Delsarte–Yudin bounds for 52 particles on the sphere S⁷ with the Yukawa repulsion exp(−1.2r)/r

N = 52 classical particles lie on the unit sphere in ℝ⁸, and r is the chord between two. The energy E sums exp(−1.2r)/r over all 1326 pairs, and E₀ is its minimum.

Bounds are rounded outwards (lower ones down, upper ones up). Gaps come from the printed bounds, and shares of the gap are rounded so that they add up.

Write exp(−1.2r)/r as f(t), with t = x·y = 1 − r²/2. The zonal polynomials of S⁷ are P₁ = t, P₂ = (8t² − 1)/7, P₃ = (10t³ − 3t)/7, P₄ = (40t⁴ − 20t² + 1)/21, P₅ = (56t⁵ − 40t³ + 5t)/21, … By the addition theorem, each structure factor S_k = 1 + (1/26) Σ_pairs P_k(t) is a sum of squares. For h = Σ c_k P_k,
E = 1352 c₀ − 26 h(1) + Σ_pairs (f − h) + 26 Σ_(k≥1) c_k S_k,
so E₀ ≥ 1352 c₀ − 26 h(1) if h ≤ f and c₁, c₂, … ≥ 0.

Where should h touch f? The uniform moments are ⟨t^j⟩ = 0, 1/8, 0, 3/80, 0, … If S₁ to S_m vanished, a particle's 51 partners would have Σ t^j = 52⟨t^j⟩ − 1 = −1, 11/2, −1, 19/20, −1, … up to j = m. Rule m, the Gauss or Radau quadrature for these sums, puts w partners at each root t of a polynomial. As f's derivatives are nonnegative, its Hermite interpolant there is an h ≤ f. Each has c_k ≥ 0, and proves E₀ ≥ 26 Σ w f. The last column is the rule's own 1 + Σ w P_(m+1)(t), which no real configuration can make negative. All entries are calculated from the unrounded t and w.
m | polynomial | t (w) | f(t) | lower bound | S_(m+1)
1 | 51t + 1 | −0.020 (51) | 0.1262 | 167.3 | −6.3
2 | (t + 1)(100t − 9) | −1 (5.13), 0.090 (45.87) | 0.04536, 0.1469 | 181.1 | −5.9
3 | 86t² + 14t − 9 | −0.415 (20.78), 0.252 (30.22) | 0.07896, 0.1885 | 190.752 | −0.40
4 | (t + 1)(90t² + 10t − 9) | −1 (0.37), −0.377 (21.92), 0.266 (28.71) | 0.04536, 0.08229, 0.1927 | 191.170 | 1.3
At m = 5, 20t³ + 70t² + 8t − 7 has a root outside (−1, 1). Rule 4 has S₆ = 2.4, S₇ = 0.13, S₈ = 0.83, S₉ = 0.87, S₁₀ = 1.5, and nothing negative up to k = 18, so by duality those degrees add nothing.

For an explicit h of degree 4, round the nodes to −1, −0.4, −0.4, 0.3, 0.3 (doubled where h is tangent). Calculated unrounded and shown to 6 decimals, f's divided differences are
order 0: 0.045359, 0.080235, 0.080235, 0.204314, 0.204314
order 1: 0.058127, 0.086195, 0.177256, 0.353151
order 2: 0.04678, 0.130087, 0.251279
order 3: 0.064082, 0.173131
order 4: 0.083884
h = 0.045359 + 0.058127(t + 1) + 0.04678(t + 1)(t + 0.4) + 0.064082(t + 1)(t + 0.4)² + 0.083884(t + 1)(t + 0.4)²(t − 0.3)
= 0.128425 + 0.174401t + 0.19736t² + 0.189908t³ + 0.083884t⁴
= 0.15624 + 0.231374 P₁ + 0.209389 P₂ + 0.132936 P₃ + 0.044039 P₄.
Here f − h = (t + 1)(t + 0.4)²(t − 0.3)² f⁽⁵⁾(ξ)/120 ≥ 0, h(1) = 0.77398 and E₀ ≥ 191.11.

The best of 1000 numerical descents has, numerically, 15 kinds of site, with t from −0.74 to 0.456. Its verified energy gives 191.170 ≤ E₀ ≤ 191.665. Random positions average 215.18, so the correlation energy (the amount that the upper bound saves) is 23.52. Relative to the correlation energy, the gap is 104% at degree 1, 45% at 2, 3.9% at 3 and 2.1% at 4.

Of the remaining gap of 0.495, Σ (f − h) supplies 75.9% (all shares are uncertified, and from unrounded values). Here the trial's pairs are assigned to the relaxed optimum's nearest shell in t:
r | partners, relaxed | partners, trial | share of gap
1.212 | 28.7 | 29.31 | 50.3%
1.659 | 21.9 | 21.42 | 23.6%
2.000 | 0.37 | 0.27 | 2.0%
The S_k supply 24.1%. Forbidding P_k at degree 4 adds the last column to the relative gap. A 0 means zero within the solvers' tolerance.
k | c_k | relaxed S_k | trial S_k | share of gap | loss
1 | 0.229 | 0 | 2.2×10⁻⁷ | under 0.1% | 416%
2 | 0.204 | 0 | 0.00068 | 0.7% | 101%
3 | 0.127 | 0 | 0.013 | 8.4% | 42%
4 | 0.0416 | 0 | 0.069 | 15.0% | 1.8%

No slack term can exceed the gap, so a ground state has every r ≥ 0.49 (by interval bounds on the last f − h; the trial's least is 1.043) and S₁ ≤ 0.495/(26c₁) ≤ 0.084, or |Σx| ≤ 2.1.